Rotational levels of ⁹Be¹⁶O up to J = 80

For the ¹Σ⁺ state of ⁹Be¹⁶O, let ρ = r/(1.346 Å) > 0 be the scaled bond length and z = 1 − 1/ρ. At rotational quantum number J, in cm⁻¹,

H_J = 1.614(−d²/dρ² + J(J + 1)/ρ²) + V, V = 319400z² − 264000z³ − 253000z⁴ + 746000z⁵ + 3300000z⁶.

The constant B = 1.614 belongs to the reduced mass 5.7643 u. V was fitted to CCSD(T)/def2-TZVPP energies from 1.12 to 1.70 Å (rms error 2 cm⁻¹ about its unrounded minimum) and made to keep a single well outside that range; the rounded numbers define H_J.

Bound the lowest eigenvalue E(J) for J ≤ 80, and the rotational constant B₀ = 1.614⟨1/ρ²⟩ of the J = 0 state. All claims are about this model, not about experiment.

Bounds, including the coefficients of linear ones, the range of B₀'s percentage change and any figure marked "at least", are rounded outwards (lower ones down, upper ones up). Gaps and percentages come from the printed numbers.

By Sturm's theorem V ≥ 262600(z − 0.0004)² − 0.3 for all z < 1. The right side is Kratzer's potential, 262600/ρ² − 524989.9/ρ + 262389.7. Its 1/ρ² term joins the centrifugal one, leaving a Coulomb problem at any J. With g = 262600/1.614 = 162701.363 and n = ½ + √(g + (J + ½)²),

E(J) ≥ 262600·0.9996²·(1 − g/n²) − 0.3.

At J = 0, n = 403.862880 and E ≥ 649; at J = 80, n = 411.816925 and E ≥ 10662. The curve 260000z², also under V and with its own g = 161090.458, gives a lower bound β on the next level when n is raised by 1.

Trial functions ρ^p exp(−bρ) have rational moments. For J = 0 take p = 443.6 and b = 442, so that (887.2 − k)⟨zᵏ⁺¹⟩ = (3.2 − 2k)⟨zᵏ⟩ + k⟨zᵏ⁻¹⟩ and ⟨z⟩ = 0.00361, ⟨z²⟩ = 0.00113330, ⟨z³⟩ = 7.125×10⁻⁶, ⟨z⁴⟩ = 3.82×10⁻⁶, ⟨z⁵⟩ = 1.15×10⁻⁸ and ⟨z⁶⟩ = 2.16×10⁻⁸. The kinetic energy is 1.614·442²/886.2 = 355.809 and ⟨V⟩ = 361.975 − 1.881 − 0.967 + 0.009 + 0.071. The sum ε, rounded up below, is an upper bound, and with the variance σ² Temple's lower bound is ε − σ²/(β − ε).

J | Kratzer's bound | p | b | ε | σ² | β | Temple's bound
0 | 649 | 443.6 | 442 | 715.02 | 563 | 1932 | 714.55
20 | 1322 | 442.55 | 440 | 1387.31 | 572 | 2601 | 1386.83
40 | 3258 | 441.3 | 436 | 3323.85 | 568 | 4524 | 3323.36
60 | 6400 | 437.76 | 428 | 6477.06 | 573 | 7645 | 6476.56
80 | 10662 | 432.9 | 417 | 10768.69 | 564 | 11876 | 10768.17

At J = 80 the gap between the bounds, relative to the rotational energy 10050, is 1.1% with Kratzer's curve (200 ms) and 0.0052% with Temple's (70 ms, given β). Mixing in the powers ρ^(p−2) to ρ^(p+2) gives [10768.53617, 10768.53680], or 6.3×10⁻⁶% (4 ms, given β, p and b), and with ρ^(p−4) to ρ^(p+4) the gap is 1.0×10⁻⁷% (7 ms). Those nine functions give 714.88496 ≤ E(0) ≤ 714.88497, 1387.17499 ≤ E(20) ≤ 1387.17500, 3323.70632 ≤ E(40) ≤ 3323.70633, 6476.91132 ≤ E(60) ≤ 6476.91133 and 10768.53671 ≤ E(80) ≤ 10768.53672.

H_J is linear in λ = J(J + 1), so E is a minimum of linear functions and concave in λ. It lies above the chord from λ = 0 to 6480, and below the line given by the J = 0 trial function, whose ⟨1/ρ²⟩ is 884²/(887.2·886.2). For all 81 values of J at once,

714.88 + 1.55148λ ≤ E(J) ≤ 715.02 + 1.60419λ.

At J = 40 (λ = 1640) this reads 3259.3072 ≤ E ≤ 3345.8916. The chord loses 64 there, against 66 for Kratzer's curve.

B₀ is the slope at λ = 0, so it lies between the slopes of the chords on either side. The operator is just as well defined for the unphysical λ = ±¼. Thirteen functions give E ≥ 714.48393346 at λ = −¼, E ≤ 714.88496393 at 0 and E ≥ 715.28599336 at ¼, so 1.6041177 ≤ B₀ ≤ 1.6041219. Zero-point motion thus changes the rotational constant of ⁹Be¹⁶O by −0.6123% to −0.6120%. Dunham's first-order estimate, with ω = 2√(1.614·319400) and a₁ = −264000/319400 − 2, is B + 3B²(1 + a₁)/ω = 1.6040594, too low by at least 5.8×10⁻⁵.

Concavity also makes the rigid rotor E(0) + B₀λ an upper bound. Its certified excess, beside the usual centrifugal estimate (1.614²/319400)λ², is:

J | excess | estimate
20 | [1.4393, 1.4412] | 1.438702
40 | [21.9316, 21.9386] | 21.93612
60 | [109.044, 109.060] | 109.253
80 | [341.030, 341.059] | 342.47

At J = 80 the estimate is too high by at least 1.4.

Gaps and ratios use the printed bounds unless stated. Intermediate decimals and uncertified values are each rounded from full precision.